# Decoupling the two spins with squares of Cholesky vectors: one N–N π bond and two lone pairs of triazene with its N1–N2–N3–H6 dihedral at 0°

Triazene (H₃N₃, SMILES NN=N, with its heavy atoms numbered from the left), with its N1–N2–N3–H6 dihedral at 0°. Bond lengths in Å: N2–N3 1.22. We keep 6 electrons in 4 localized RHF/def2-SVP orbitals, and freeze the other 18. Filled in the mean field: 1 = π(N2–N3), 2 = p(N1), 3 = sp(N3). Empty: 4 = π*(N2–N3). The exchange integrals (pq|pq) listed below are rounded up, to keep the repulsion positive.

H = Σ h_pq E_pq + ½ Σ (pq|rs) (E_pq E_rs − δ_qr E_ps), where E_pq = a†_p↑ a_q↑ + a†_p↓ a_q↓. It is defined by these rounded integrals, in millihartree, with h_pq = h_qp and (pq|rs) = (qp|rs) = (rs|pq). Any others are zero.
h11 = −2576, h22 = −2105, h33 = −2705, h44 = −2193, h12 = −51, h14 = 156, h24 = −125
(11|11) = 543, (11|22) = 293, (11|33) = 493, (11|44) = 528, (22|22) = 613, (22|33) = 221, (22|44) = 352, (33|33) = 762, (33|44) = 461, (44|44) = 559
(12|12) = 14, (13|13) = 39, (14|14) = 160, (23|23) = 4, (24|24) = 54, (34|34) = 39
(11|12) = −2, (11|14) = −19, (11|24) = 69, (22|12) = 15, (22|14) = 58, (22|24) = −93, (33|12) = −37, (33|14) = −144, (33|24) = 67, (44|12) = 12, (44|14) = 33, (44|24) = 58
(12|14) = 43, (12|24) = 2, (13|23) = −10, (13|34) = −36, (14|24) = −5, (23|34) = 10

Proved bounds are rounded outwards, and the gaps between them come from the printed numbers. Means, estimates and other approximate numbers below are rounded one at a time, so a list of them can miss its exact total in the last digit, and one that shows as zero may just be small. The bounds and gains that are used to compare choices come from unrounded coefficients, so a proof with rounded ones can differ from them. Choices that are combined are tuned again together, so their gains do not simply add.

The aim is to bound the lowest energy E of 6 electrons from below. Every level has a state with three electrons of each spin. One spin then has 4 states, against 16 for both together. So the plan is to pay for the repulsion between opposite spins with squares, and to solve what is left for each spin exactly.

## A trial state

H is small enough to diagonalize numerically, so we use the ground state and its energy to choose a short trial state, allowing up to seven configurations and 26 determinants in all. For an upper bound, mix these configurations, where |↑↓22⟩ means a†_1↑ a†_2↓ a†_3↑ a†_3↓ a†_4↑ a†_4↓ acting on the vacuum, and so on:
φ1 = |2220⟩
φ2 = |0222⟩
φ3 = |2022⟩
φ4 = |↑↓22⟩ − |↓↑22⟩
φ5 = |2202⟩
The determinant |2220⟩ has the energy −2·2576 − 2·2105 − 2·2705 + 543 + 613 + 762 + 4·293 + 4·493 + 4·221 − 2·14 − 2·39 − 2·4 = −8940. By the Slater–Condon rules, the lower triangle of ⟨φi|H + 8940|φj⟩ is
φ1: 0
φ2: 160, 810
φ3: 54, 14, 1308
φ4: 10, −142, −176, 1576
φ5: 39, 39, 4, 20, 1143
Take ψ = 100 φ1 − 19 φ2 − 4 φ3 − 3 φ4 − 3 φ5. Then ⟨ψ|H + 8940|ψ⟩ = −356173 and ⟨ψ|ψ⟩ = 10404, so E ≤ −8940 − 356173/10404 ≤ −8974.2.

## The repulsion between the spins

For one spin, let δn1 be the occupation of orbital 1 less its value in φ1, let T12 = a†_1 a_2 + a†_2 a_1, and so on, and let X_pq be δn_p for p = q and T_pq for p < q. Then
H = −3932 + H↑ + H↓ + C, with C = Σ (pq|rs) X_pq↑ X_rs↓.
Here H↑ has all the terms that act only on up electrons, along with the mean field of the down electrons in φ1, and likewise H↓. Eliminate δn4, since the δn add up to zero, and factorize C by Cholesky's method, each time taking the largest remaining diagonal element among the T that excite φ1. With the vectors rounded, and their weights lowered to keep the rest positive,
C = 159 L1↑ L1↓ + 53 L2↑ L2↓ + 38 L3↑ L3↓ + C′
L1 = T14 − 0.33 δn1 + 0.16 δn2 − 1.11 δn3 + 0.27 T12 − 0.03 T24
L2 = T24 + 0.18 δn1 − 2.79 δn2 + 0.07 δn3 + 0.06 T12
L3 = T34 − 0.92 T13 + 0.26 T23
Exact elimination shows that the matrix of C′ is positive too, so C′ is a sum of more such terms.

## The plain squares

The square (L↑ + L↓)² shows that L↑ L↓ ≥ −½ L↑² − ½ L↓². Using this for every term cancels the repulsion within each spin too, and leaves each spin the one-electron operator
F = −2630.5 − 296 δn1 − 193.5 δn2 − 175 δn3 + 83 δn4 − 98 T12 − 44 T14 − 48 T24
Its lowest eigenvalue, rounded down and checked in exact arithmetic, gives Onsager's bound, E ≥ −3932 − 2·2640.7 = −9213.4, which is about 239.2 below the upper bound. In φ1, each T_ia from a filled to an empty orbital has ⟨T_ia²⟩ = 1, so these squares have the mean Σ (ia|ia) = 160 + 54 + 39 = 253.

## Squares that nearly vanish

Let A be the anti-Hermitian partner of L, with a†_i a_a − a†_a a_i in place of each such T_ia, and no other terms. Then L + A annihilates φ1. For any w > 0 and any y,
w |L↑ + y A↑ + L↓/4w|² = ½ L↑ L↓ + w |L↑ + y A↑|² + L↓²/16w,
where |B|² = B†B, and the same square with the spins exchanged pays for the other half. The plain square has w = ¼ and y = 0. With y near 1, a larger w lowers φ1 less, but lowers the state that L excites more. Suppose that L has the weight K, and that the state excited by its first T lies Δ above φ1 in F. If nothing else mattered, the best values would be w = √(Δ² + K²)/4K and y = Δ/√(Δ² + K²), and would raise the bound by K + Δ − √(Δ² + K²).

That estimate takes each vector alone, and ignores all other states and terms. The last column is what each really adds to those above it, with every w and y tuned (computed, not proved).

| vector | K | Δ | estimated w | estimated gain | computed gain |
| --- | --- | --- | --- | --- | --- |
| L1 | 159 | 379 | 0.6 | 127.0 | 110.3 |
| L2 | 53 | 276.5 | 1.3 | 48.0 | 44.7 |
| L3 | 38 | 258 | 1.7 | 35.2 | 37.7 |

Treat L1, L2 and L3, and keep the plain squares for the rest. Each spin is then left with the matrix F − Σ K (w |L + y A|² + L²/16w − ½ L²). Rounding can spoil the best w and y, so for a proof we tune them three times, with different safety margins, and keep the best rounded set.
Tuning gives (w, y) = (0.43, 0.83) for L1, (w, y) = (0.36, 1.02) for L2 and (w, y) = (0.8, 1.04) for L3. With one spin's occupations written in a row, the diagonal elements of its matrix are then about
1110: −2543, 1101: −2511, 1011: −2431, 0111: −2438
Its lowest eigenvector has a weight of about 0.98 on the mean field, and its lowest eigenvalue is at least −2544.8. So E ≥ −3932 − 2·2544.8 = −9021.6.

The lower bound is at most 47.4 below the upper bound. Evaluating each nonnegative part in ψ shows where that slack lies.

| part | slack |
| --- | --- |
| the squares for L1 | 10.5 |
| the squares for L2 | 16.0 |
| the squares for L3 | 6.5 |
| the plain squares for the rest of C | 5.1 |
| each spin's matrix, above its lowest eigenvalue | 9.2 |
| rounding of the total and of the rows above | 0.1 |

## Recentring

Each spin can now move away from the mean field without paying for the repulsion between the two spins' displacements. To make it pay, measure each X from a new centre x. Then
C = Σ (pq|rs) [(X↑ − x)_pq (X↓ − x)_rs + x_pq (X↑ + X↓ − x)_rs].
Treat the first term as before, with the same A, and give each spin its own linear term and half of the constant. The best centres are the means of the X in the lowest state, or mixture of states, that results.

In the present eigenvector, the largest means are about 0.02 for δn4, −0.04 for T14 and 0.30 for T24. A numerical search leads to the centres −0.07 for δn1, −0.04 for δn2, 0.11 for δn4, 0.11 for T12, −0.01 for T14 and 0.02 for T24.
Tuning gives (w, y) = (0.46, 0.85) for L1, (w, y) = (0.41, 0.95) for L2 and (w, y) = (0.83, 1) for L3. With one spin's occupations written in a row, the diagonal elements of its matrix are then about
1110: −2541, 1101: −2503, 1011: −2407, 0111: −2455
Its lowest eigenvector has a weight of about 1.00 on the mean field, and its lowest eigenvalue is at least −2541.1. So E ≥ −3932 − 2·2541.1 = −9014.2.

The lower bound is at most 40.0 below the upper bound. Evaluating each nonnegative part in ψ shows where that slack lies.

| part | slack |
| --- | --- |
| the squares for L1 | 8.5 |
| the squares for L2 | 15.7 |
| the squares for L3 | 6.3 |
| the plain squares for the rest of C | 5.3 |
| each spin's matrix, above its lowest eigenvalue | 4.1 |
| rounding of the total and of the rows above | 0.1 |

## Result

So −9014.2 ≤ E ≤ −8974.2 is proved for this Hamiltonian. The window is 40.0 millihartree wide, against the 34.2 by which the upper bound lies below the mean-field determinant. Diagonalizing in floating point gives E ≈ −8974.9, which isn't part of the proof.

# The same method for one N–N π bond and two lone pairs of triazene with its N1–N2–N3–H6 dihedral at 70°

Triazene (H₃N₃, SMILES NN=N, with its heavy atoms numbered from the left), turned about its N2–N3 bond so that the dihedral N1–N2–N3–H6 is 70° (from 0°). Bond lengths in Å: N2–N3 1.22. We keep 6 electrons in 4 localized RHF/def2-SVP orbitals, and freeze the other 18. Filled in the mean field: 1 = π(N2–N3), 2 = p(N1), 3 = sp(N3). Empty: 4 = π*(N2–N3). The exchange integrals (pq|pq) listed below are rounded up, to keep the repulsion positive.

H = Σ h_pq E_pq + ½ Σ (pq|rs) (E_pq E_rs − δ_qr E_ps), where E_pq = a†_p↑ a_q↑ + a†_p↓ a_q↓. It is defined by these rounded integrals, in millihartree, with h_pq = h_qp and (pq|rs) = (qp|rs) = (rs|pq). Any others are zero.
h11 = −2602, h22 = −2114, h33 = −2659, h44 = −2172, h12 = −50, h13 = −74, h14 = 164, h23 = −6, h24 = −131, h34 = 3
(11|11) = 559, (11|22) = 286, (11|33) = 510, (11|44) = 500, (22|22) = 600, (22|33) = 231, (22|44) = 376, (33|33) = 735, (33|44) = 439, (44|44) = 557
(12|12) = 14, (13|13) = 34, (14|14) = 137, (23|23) = 3, (24|24) = 68, (34|34) = 26
(11|12) = −5, (11|13) = 8, (11|14) = −58, (11|23) = −1, (11|24) = 72, (11|34) = −9, (22|12) = 6, (22|13) = −5, (22|14) = 59, (22|24) = −95, (22|34) = 2, (33|12) = −24, (33|13) = 13, (33|14) = −118, (33|23) = 1, (33|24) = 64, (33|34) = −3, (44|12) = 22, (44|13) = 1, (44|14) = 45, (44|23) = 1, (44|24) = 62, (44|34) = 2
(12|13) = −3, (12|14) = 38, (12|23) = 1, (12|24) = 12, (12|34) = 4, (13|14) = −13, (13|23) = −6, (13|24) = 2, (13|34) = −25, (14|23) = 3, (14|24) = 4, (14|34) = 14, (23|34) = 6

The aim is to bound the lowest energy E of 6 electrons from below. Every level has a state with three electrons of each spin. One spin then has 4 states, against 16 for both together.

## A trial state

H is small enough to diagonalize numerically, so we use the ground state and its energy to choose a short trial state, allowing up to seven configurations and 26 determinants in all. For an upper bound, mix these configurations, where |↑22↓⟩ means a†_1↑ a†_2↑ a†_2↓ a†_3↑ a†_3↓ a†_4↓ acting on the vacuum, and so on:
φ1 = |2220⟩
φ2 = |0222⟩
φ3 = |2022⟩
φ4 = |↑22↓⟩ − |↓22↑⟩
The determinant |2220⟩ has the energy −2·2602 − 2·2114 − 2·2659 + 559 + 600 + 735 + 4·286 + 4·510 + 4·231 − 2·14 − 2·34 − 2·3 = −8850. By the Slater–Condon rules, the lower triangle of ⟨φi|H + 8850|φj⟩ is
φ1: 0
φ2: 137, 842
φ3: 68, 14, 1237
φ4: 2, 208, −24, 1000
Take ψ = 50 φ1 − 8 φ2 − 3 φ3 + φ4. Then ⟨ψ|H + 8850|ψ⟩ = −66291 and ⟨ψ|ψ⟩ = 2575, so E ≤ −8850 − 66291/2575 ≤ −8875.7.

## The repulsion between the spins

For one spin, let δn1 be the occupation of orbital 1 less its value in φ1, let T12 = a†_1 a_2 + a†_2 a_1, and so on, and let X_pq be δn_p for p = q and T_pq for p < q. Then
H = −3948 + H↑ + H↓ + C, with C = Σ (pq|rs) X_pq↑ X_rs↓.
Eliminate δn4, since the δn add up to zero, and factorize C by Cholesky's method, each time taking the largest remaining diagonal element among the T that excite φ1. With the vectors rounded, and their weights lowered to keep the rest positive,
C = 136 L1↑ L1↓ + 67 L2↑ L2↓ + 24 L3↑ L3↓ + C′
L1 = T14 − 0.75 δn1 + 0.1 δn2 − 1.19 δn3 + 0.28 T12 − 0.09 T13 + 0.02 T23 + 0.03 T24 + 0.1 T34
L2 = T24 + 0.19 δn1 − 2.32 δn2 + 0.1 δn3 + 0.16 T12 + 0.03 T13 − 0.01 T34
L3 = T34 − 0.03 δn1 − 0.12 δn2 + 0.46 δn3 + 0.01 T12 − 0.96 T13 + 0.02 T14 + 0.23 T23 + 0.01 T24
Exact elimination shows that the matrix of C′ is positive too, so C′ is a sum of more such terms.

## The plain squares

The square (L↑ + L↓)² shows that L↑ L↓ ≥ −½ L↑² − ½ L↓². Using this for every term cancels the repulsion within each spin too, and leaves each spin the one-electron operator
F = −2566.5 − 264 δn1 − 222.5 δn2 − 106 δn3 + 64 δn4 − 95.5 T12 − 60 T13 − 57 T14 − 5 T23 − 54.5 T24 − 10 T34
Its lowest eigenvalue, rounded down and checked in exact arithmetic, gives Onsager's bound, E ≥ −3948 − 2·2581.5 = −9111, which is about 235.3 below the upper bound. In φ1, each T_ia from a filled to an empty orbital has ⟨T_ia²⟩ = 1, so these squares have the mean Σ (ia|ia) = 137 + 68 + 26 = 231.

## Squares that nearly vanish

The last column is what each really adds to those above it, with every w and y tuned (computed, not proved).

| vector | K | Δ | estimated w | estimated gain | computed gain |
| --- | --- | --- | --- | --- | --- |
| L1 | 136 | 328 | 0.7 | 108.9 | 99.9 |
| L2 | 67 | 286.5 | 1.1 | 59.3 | 53.0 |
| L3 | 24 | 170 | 1.8 | 22.3 | 22.1 |

Treat L1, L2 and L3, and keep the plain squares for the rest.
Tuning gives (w, y) = (0.38, 0.9) for L1, (w, y) = (0.39, 0.9) for L2 and (w, y) = (0.43, 1.08) for L3. With one spin's occupations written in a row, the diagonal elements of its matrix are then about
1110: −2490, 1101: −2445, 1011: −2371, 0111: −2385
Its lowest eigenvector has a weight of about 0.97 on the mean field, and its lowest eigenvalue is at least −2494.3. So E ≥ −3948 − 2·2494.3 = −8936.6.

The lower bound is at most 60.9 below the upper bound.

| part | slack |
| --- | --- |
| the squares for L1 | 18.0 |
| the squares for L2 | 17.1 |
| the squares for L3 | 7.7 |
| the plain squares for the rest of C | 4.6 |
| each spin's matrix, above its lowest eigenvalue | 13.5 |

## Recentring

Each spin can now move away from the mean field without paying for the repulsion between the two spins' displacements. To make it pay, measure each X from a new centre x.

In the present eigenvector, the largest means are about 0.33 for T14, 0.09 for T24 and −0.09 for T34. A numerical search leads to the centres −0.07 for δn1, −0.04 for δn2, −0.03 for δn3, 0.14 for δn4, 0.1 for T12, 0.08 for T13, −0.04 for T14, −0.06 for T23, 0.02 for T24 and 0.1 for T34.
Tuning gives (w, y) = (0.46, 0.87) for L1, (w, y) = (0.46, 0.94) for L2 and (w, y) = (0.51, 0.89) for L3. With one spin's occupations written in a row, the diagonal elements of its matrix are then about
1110: −2487, 1101: −2420, 1011: −2369, 0111: −2402
Its lowest eigenvector has a weight of about 0.86 on the mean field, and its lowest eigenvalue is at least −2486.9. So E ≥ −3948 − 2·2486.9 = −8921.8.

The lower bound is at most 46.1 below the upper bound.

| part | slack |
| --- | --- |
| the squares for L1 | 12.4 |
| the squares for L2 | 15.7 |
| the squares for L3 | 7.0 |
| the plain squares for the rest of C | 5.4 |
| each spin's matrix, above its lowest eigenvalue | 5.5 |
| rounding of the total and of the rows above | 0.1 |

## Result

So −8921.8 ≤ E ≤ −8875.7 is proved for this Hamiltonian. The window is 46.1 millihartree wide, against the 25.7 by which the upper bound lies below the mean-field determinant. Diagonalizing in floating point gives E ≈ −8876.5, which isn't part of the proof.

# The same method for 6 electrons in 4 orbitals of triazene with its N1–N2–N3–H6 dihedral at 80°

Triazene (H₃N₃, SMILES NN=N, with its heavy atoms numbered from the left), turned about its N2–N3 bond so that the dihedral N1–N2–N3–H6 is 80° (from 0°). Bond lengths in Å: N1–N2 1.32; N2–N3 1.22. We keep 6 electrons in 4 localized RHF/def2-SVP orbitals, and freeze the other 18. Filled in the mean field: 1 = p(N2) + sp(N3), 2 = p(N1), 3 = sp(N3). Empty: 4 = π*(N1–N2–N3). The exchange integrals (pq|pq) listed below are rounded up, to keep the repulsion positive.

H = Σ h_pq E_pq + ½ Σ (pq|rs) (E_pq E_rs − δ_qr E_ps), where E_pq = a†_p↑ a_q↑ + a†_p↓ a_q↓. It is defined by these rounded integrals, in millihartree, with h_pq = h_qp and (pq|rs) = (qp|rs) = (rs|pq). Any others are zero.
h11 = −2671, h22 = −2104, h33 = −2624, h44 = −2154, h12 = −45, h13 = −77, h14 = −149, h23 = −9, h24 = 132, h34 = −11
(11|11) = 585, (11|22) = 272, (11|33) = 527, (11|44) = 471, (22|22) = 591, (22|33) = 239, (22|44) = 393, (33|33) = 700, (33|44) = 424, (44|44) = 573
(12|12) = 11, (13|13) = 38, (14|14) = 93, (23|23) = 3, (24|24) = 75, (34|34) = 18
(11|12) = −8, (11|13) = 4, (11|14) = 76, (11|23) = −1, (11|24) = −68, (11|34) = 6, (22|12) = −1, (22|13) = −9, (22|14) = −48, (22|24) = 92, (22|34) = −1, (33|12) = −14, (33|13) = 25, (33|14) = 85, (33|24) = −59, (33|34) = 10, (44|12) = 21, (44|14) = −31, (44|23) = −1, (44|24) = −66, (44|34) = 6
(12|13) = −3, (12|14) = −26, (12|23) = 1, (12|24) = −15, (12|34) = −3, (13|14) = 10, (13|23) = −4, (13|24) = −3, (13|34) = 17, (14|23) = −3, (14|24) = 4, (14|34) = 11, (23|34) = −4, (24|34) = −2

The aim is to bound the lowest energy E of 6 electrons from below. Every level has a state with three electrons of each spin. One spin then has 4 states, against 16 for both together.

## A trial state

H is small enough to diagonalize numerically, so we use the ground state and its energy to choose a short trial state, allowing up to seven configurations and 26 determinants in all. For an upper bound, mix these configurations, where |2220⟩ means a†_1↑ a†_1↓ a†_2↑ a†_2↓ a†_3↑ a†_3↓ acting on the vacuum, and so on:
φ1 = |2220⟩
φ2 = |0222⟩
φ3 = |2022⟩
The determinant |2220⟩ has the energy −2·2671 − 2·2104 − 2·2624 + 585 + 591 + 700 + 4·272 + 4·527 + 4·239 − 2·11 − 2·38 − 2·3 = −8874. By the Slater–Condon rules, the lower triangle of ⟨φi|H + 8874|φj⟩ is
φ1: 0
φ2: 93, 1006
φ3: 75, 11, 1224
Take ψ = 50 φ1 − 5 φ2 − 3 φ3. Then ⟨ψ|H + 8874|ψ⟩ = −32504 and ⟨ψ|ψ⟩ = 2534, so E ≤ −8874 − 32504/2534 ≤ −8886.8.

## The repulsion between the spins

For one spin, let δn1 be the occupation of orbital 1 less its value in φ1, let T12 = a†_1 a_2 + a†_2 a_1, and so on, and let X_pq be δn_p for p = q and T_pq for p < q. Then
H = −3952 + H↑ + H↓ + C, with C = Σ (pq|rs) X_pq↑ X_rs↓.
Eliminate δn4, since the δn add up to zero, and factorize C by Cholesky's method, each time taking the largest remaining diagonal element among the T that excite φ1. With the vectors rounded, and their weights lowered to keep the rest positive,
C = 92 L1↑ L1↓ + 74 L2↑ L2↓ + 16 L3↑ L3↓ + C′
L1 = T14 + 1.15 δn1 − 0.18 δn2 + 1.25 δn3 − 0.28 T12 + 0.11 T13 − 0.03 T23 + 0.04 T24 + 0.12 T34
L2 = T24 − 0.08 δn1 + 2.12 δn2 + 0.03 δn3 − 0.19 T12 − 0.05 T13 − 0.03 T34
L3 = T34 − 0.78 δn1 − 0.02 δn2 − 0.59 δn3 − 0.02 T12 + 0.94 T13 − 0.22 T23 − 0.01 T24
Exact elimination shows that the matrix of C′ is positive too, so C′ is a sum of more such terms.

## The plain squares

The square (L↑ + L↓)² shows that L↑ L↓ ≥ −½ L↑² − ½ L↓². Using this for every term cancels the repulsion within each spin too, and leaves each spin the one-electron operator
F = −2554 − 266.5 δn1 − 240 δn2 − 71.5 δn3 + 42.5 δn4 − 86.5 T12 − 57.5 T13 + 53.5 T14 − 8.5 T23 + 64 T24 + 6 T34
Its lowest eigenvalue, rounded down and checked in exact arithmetic, gives Onsager's bound, E ≥ −3952 − 2·2571.8 = −9095.6, which is about 208.8 below the upper bound. In φ1, each T_ia from a filled to an empty orbital has ⟨T_ia²⟩ = 1, so these squares have the mean Σ (ia|ia) = 93 + 75 + 18 = 186.

## Squares that nearly vanish

The last column is what each really adds to those above it, with every w and y tuned (computed, not proved).

| vector | K | Δ | estimated w | estimated gain | computed gain |
| --- | --- | --- | --- | --- | --- |
| L1 | 92 | 309 | 0.9 | 78.6 | 70.1 |
| L2 | 74 | 282.5 | 1.0 | 64.5 | 74.7 |
| L3 | 16 | 114 | 1.8 | 14.9 | 10.3 |

Treat L1, L2 and L3, and keep the plain squares for the rest.
Tuning gives (w, y) = (0.4, 1) for L1, (w, y) = (0.46, 0.98) for L2 and (w, y) = (0.33, 1) for L3. With one spin's occupations written in a row, the diagonal elements of its matrix are then about
1110: −2490, 1101: −2466, 1011: −2411, 0111: −2369
Its lowest eigenvector has a weight of about 0.76 on the mean field, and its lowest eigenvalue is at least −2494.4. So E ≥ −3952 − 2·2494.4 = −8940.8.

The lower bound is at most 54.0 below the upper bound.

| part | slack |
| --- | --- |
| the squares for L1 | 16.6 |
| the squares for L2 | 14.8 |
| the squares for L3 | 6.3 |
| the plain squares for the rest of C | 4.4 |
| each spin's matrix, above its lowest eigenvalue | 11.9 |

## Recentring

Each spin can now move away from the mean field without paying for the repulsion between the two spins' displacements. To make it pay, measure each X from a new centre x.

In the present eigenvector, the largest means are about 0.24 for δn4, −0.50 for T14 and 0.69 for T34. A numerical search leads to the centres −0.04 for δn1, −0.03 for δn2, −0.03 for δn3, 0.1 for δn4, 0.08 for T12, 0.06 for T13, 0.02 for T14, −0.05 for T23, −0.02 for T24 and −0.08 for T34.
Tuning gives (w, y) = (0.54, 0.91) for L1, (w, y) = (0.51, 0.98) for L2 and (w, y) = (0.48, 0.9) for L3. With one spin's occupations written in a row, the diagonal elements of its matrix are then about
1110: −2487, 1101: −2447, 1011: −2405, 0111: −2385
Its lowest eigenvector has a weight of about 0.98 on the mean field, and its lowest eigenvalue is at least −2487. So E ≥ −3952 − 2·2487 = −8926.

The lower bound is at most 39.2 below the upper bound.

| part | slack |
| --- | --- |
| the squares for L1 | 11.9 |
| the squares for L2 | 14.4 |
| the squares for L3 | 4.7 |
| the plain squares for the rest of C | 5.4 |
| each spin's matrix, above its lowest eigenvalue | 2.8 |

## Result

So −8926.0 ≤ E ≤ −8886.8 is proved for this Hamiltonian. The window is 39.2 millihartree wide, against the 12.8 by which the upper bound lies below the mean-field determinant. Diagonalizing in floating point gives E ≈ −8887.6, which isn't part of the proof.